Frustrating spins 5/2 on a Möbius ladder with 3 rungs

All 6 sites have spin s = 5/2. H = Σ J Sᵢ·Sⱼ over 9 bonds:
J = 2 on 1–6, 2–3, 3–4, 5–6
J = −1 on 1–4, 2–5, 3–6
J = x on 1–2, 4–5
As x rises from 0, bound the first point x* at which the ground state's total spin changes.

Bounds are rounded outwards (lower ones down, upper ones up), and the intercepts and slopes of the states' lines are rounded up. Percentages come from the printed bounds.

Write H = A + xB. For x ≤ 0, Lieb–Mattis applies to the sublattices {1,2,4,5} and {3,6}, of spins 4×5/2 = 10 and 2×5/2 = 5, so S = 5. Let E be the lowest energy with S = 5, and F that of the other 15 sectors. Certified diagonalization (0.5 s) gives, at x = 0:
S | multiplets | energy ≥ | slope ⟨B⟩ ≤
1 | 315 | −55.667 | −5.019
2 | 475 | −60.759 | −1.451
3 | 575 | −65.871 | 2.568
4 | 609 | −71.000 | 7.052
5 | 581 | −76.154 | 11.925
6 | 505 | −69.828 | 12.022
7 | 405 | −62.507 | 12.101
8 | 300 | −54.190 | 12.172
The 8 sectors left out have energy ≥ −50.586.

Split B into solvable pieces:
  S₁·S₂ ≥ −(5/2)×(5/2 + 1) = −8.75; likewise S₄·S₅
So B ≥ −2×8.75 = −17.5. By Weyl, F ≥ −71 − 17.5x while E's state at x = 0 gives E ≤ −76.153 + 11.925x, so x* ≥ 5.153/29.425 ≥ 0.175.

E and F are concave, so they lie above their chords and below their states' lines ⟨A⟩ + x⟨B⟩. The spin holds while one of E's lines is under F's chords, and has changed once one of F's lines is under E's chords. A coarse scan first finds the spin changed at x = 1.5, so start there.
x = 1.5: E ≥ −58.94 with line −74.678 + 10.493x, and F ≥ −66.26 (S = 0) with line −46.363 − 13.264x.
  −76.153 + 11.925x minus F's chord is −5.153 at 0 and 7.9945 at 1.5, so x* ≥ 1.5×5.153/13.1475 ≥ 0.58.
  S = 4's line from x = 0, −70.999 + 7.052x, minus E's chord is 5.155 at 0 and −1.481 at 1.5, so x* ≤ 1.5×5.155/6.636 ≤ 1.17.
x = 1: E ≥ −64.451 with line −75.827 + 11.377x, and F ≥ −64.083 (S = 4) with line −70.813 + 6.732x.
  [0, 1] is safe: at worst, at 1, −64.450 < −64.083.
  −75.827 + 11.377x minus F's chord is −0.367 at 1 and 7.4985 at 1.5, so x* ≥ 1 + 0.5×0.367/7.8655 ≥ 1.023.
  −70.813 + 6.732x minus E's chord is 0.37 at 1 and −1.775 at 1.5, so x* ≤ 1 + 0.5×0.37/2.145 ≤ 1.087.
x = 1.1: E ≥ −63.319 with line −75.714 + 11.269x, and F ≥ −63.495 (S = 3) with line −65.031 + 1.398x.
  −75.714 + 11.269x minus F's chord is −0.362 at 1 and 0.1769 at 1.1, so x* ≥ 1 + 0.1×0.362/0.5389 ≥ 1.067.
  −70.813 + 6.732x minus E's chord is 0.37 at 1 and −0.0888 at 1.1, so x* ≤ 1 + 0.1×0.37/0.4588 ≤ 1.081.
x = 1.07: E ≥ −63.6571 with line −75.7514 + 11.3033x, and F ≥ −63.6124 (S = 4) with line −70.7736 + 6.6929x.
  [1, 1.07] is safe: at worst, at 1.07, −63.656 < −63.613.
  −75.7514 + 11.3033x minus F's chord is −0.044469 at 1.07 and 0.17723 at 1.1, so x* ≥ 1.07 + 0.03×0.044469/0.221699 ≥ 1.0760.
  −70.7736 + 6.6929x minus E's chord is 0.044903 at 1.07 and −0.09241 at 1.1, so x* ≤ 1.07 + 0.03×0.044903/0.137313 ≤ 1.0799.
x = 1.082: E ≥ −63.5215 with line −75.7369 + 11.2898x, and F ≥ −63.5321 (S = 4) with line −70.7661 + 6.6859x.
  −75.7369 + 11.2898x minus F's chord is −0.044414 at 1.07 and 0.0107636 at 1.082, so x* ≥ 1.07 + 0.012×0.044414/0.0551776 ≥ 1.0796.
  −70.7661 + 6.6859x minus E's chord is 0.044913 at 1.07 and −0.0104562 at 1.082, so x* ≤ 1.07 + 0.012×0.044913/0.0553692 ≤ 1.0798.

So 1.0796 ≤ x* ≤ 1.0798. The width is 0.019% of the lower end, and Weyl's bound reached 16% of that end. To first order in x, S = 4 would cross at (−71 + 76.154)/(11.925 − 7.052) ≈ 1.06. Classical spins start to cant near 1.00. Further diagonalization finds a ground state with S = 3 at x = 1.09; S = 0 at x = 1.5, 2, 3, 5 and 10.